Consistent marginals for the spin-½ Heisenberg chain with off-diagonal exchange

Each site n ∈ ℤ has a spin Sₙ of length ½ (ħ = 1), and

H = Σₙ [Sₙ·Sₙ₊₁ + 0.5 (SᶻₙSˣₙ₊₁ + SˣₙSᶻₙ₊₁)].

Bound the ground-state energy per site, e, by requiring a cluster's density matrix to look translation invariant.

Gaps and percentages come from the printed, rounded numbers.

On S₁…S₄, sharing each term equally among its copies gives

K = (1/3) (S₁·S₂ + S₂·S₃ + S₃·S₄) + (1/6) (Sᶻ₁Sˣ₂ + Sˣ₁Sᶻ₂ + Sᶻ₂Sˣ₃ + Sˣ₂Sᶻ₃ + Sᶻ₃Sˣ₄ + Sˣ₃Sᶻ₄),

whose translates add up to H. The lowest of the 16 levels of K is −0.54781. The lowest is a root of 288λ³ − 70λ + 9. So e ≥ −0.5479 (bounds are verified and rounded outwards). Averaged over translations, the true state has the same reduced density matrix (marginal) on S₁S₂S₃ and S₂S₃S₄, and minimizing ⟨K⟩ under that condition raises the bound to −0.5142. To see what matters, each row below requires one more operator to have the same mean on all its copies in the cluster. Each was picked for its gain and simplicity, from up to 13 tried at that step.

operator | copies' means in the previous optimal density matrix | e ≥ | part of the full gain so far
Sₙ·Sₙ₊₁ | −0.66, −0.26, −0.66 | −0.5142 | 100%

The multipliers of these conditions add terms that cancel between translates. Rounded, they give the certificate

K′ = 0.25 S₁·S₂ + 0.5 S₂·S₃ + 0.25 S₃·S₄ + 0.125 (Sᶻ₁Sˣ₂ + Sˣ₁Sᶻ₂) + 0.25 (Sᶻ₂Sˣ₃ + Sˣ₂Sᶻ₃) + 0.125 (Sᶻ₃Sˣ₄ + Sˣ₃Sᶻ₄).

The lowest of the 16 levels of K′ is −0.51414. The lowest is a root of 128λ³ − 28λ + 3. So e ≥ −0.5142.

On S₁…S₅, equal shares give −0.4971, and equal marginals on S₁…S₄ and S₂…S₅ give −0.4838.

operator | copies' means in the previous optimal density matrix | e ≥ | part of the full gain so far
Sₙ·Sₙ₊₁ | −0.56, −0.37, −0.37, −0.56 | −0.4847 | 93%
SᶻₙSˣₙ₊₁ + SˣₙSᶻₙ₊₁ | −0.079, −0.067, −0.067, −0.079 | −0.4838 | 100%

Rounded, the multipliers of these conditions give

K″ = 0.15 S₁·S₂ + 0.35 S₂·S₃ + 0.35 S₃·S₄ + 0.15 S₄·S₅ + 0.05 (Sᶻ₁Sˣ₂ + Sˣ₁Sᶻ₂) + 0.2 (Sᶻ₂Sˣ₃ + Sˣ₂Sᶻ₃) + 0.2 (Sᶻ₃Sˣ₄ + Sˣ₃Sᶻ₄) + 0.05 (Sᶻ₄Sˣ₅ + Sˣ₄Sᶻ₅).

The lowest of the 32 levels of K″ is −0.48402. So e ≥ −0.4841. The last row's −0.4838 uses the multipliers before rounding, in a separate certificate.

Matrix-product states of bond dimension χ give e ≤ −0.459 (χ = 2), −0.463 (χ = 4) and −0.4641 (χ = 8 to 32). The best product state found has −0.3750, so the correlation energy is about 0.0891. The table's three lower bounds impose no condition, equal means for the terms of H, and equal marginals. The gap from the third to −0.4641 is given relative to the correlation energy.

cluster | states | no condition | terms of H | marginals | gap | time
S₁S₂ | 4 | −0.75 | −0.75 | −0.75 | 321% | 0.01 s
S₁S₂S₃ | 8 | −0.5142 | −0.5142 | −0.5142 | 56% | 0.01 s
S₁…S₄ | 16 | −0.5479 | −0.5142 | −0.5142 | 56% | 0.02 s
S₁…S₅ | 32 | −0.4971 | −0.4838 | −0.4838 | 22% | 0.03 s
S₁…S₆ | 64 | −0.511 | −0.4838 | −0.4838 | 22% | 0.1 s
S₁…S₇ | 128 | −0.489 | −0.4742 | −0.4741 | 11% | 2 s

Hence −0.4741 ≤ e ≤ −0.4641. The lower bound comes from the marginals on S₁…S₇, by a separate certificate that is not printed. On S₁…S₇, operators outside H close 1% of the gap left at −0.4742.

uncertified mean | optimum on 4 spins | on 7 | trial state
Sₙ·Sₙ₊₁ | −0.485 | −0.437 | −0.419
SᶻₙSˣₙ₊₁ + SˣₙSᶻₙ₊₁ | −0.058 | −0.074 | −0.091

The optimum has entropy under 0.01 bits on S₁…S₄ but 1.00 on S₁S₂S₃, a drop that no translation-invariant state can have. On S₁…S₇ the drop is 0.31 bits.

With coefficient g on O = SᶻₙSˣₙ₊₁ + SˣₙSᶻₙ₊₁, equal marginals within S₁…S₆ and freshly optimized trial states with χ ≤ 16 give:

g | e ≥ | e ≤ | product state | gap | ⟨O⟩ at the optimum | in the trial state
0.25 | −0.472 | −0.447 | −0.312 | 19% | −0.033 | −0.040
0.5 | −0.4838 | −0.4641 | −0.3750 | 22% | −0.069 | −0.091
0.75 | −0.506 | −0.492 | −0.438 | 26% | −0.110 | −0.137
1 | −0.5387 | −0.5317 | −0.5000 | 22% | −0.152 | −0.173
1.5 | −0.63227 | −0.63153 | −0.62500 | 11% | −0.217 | −0.221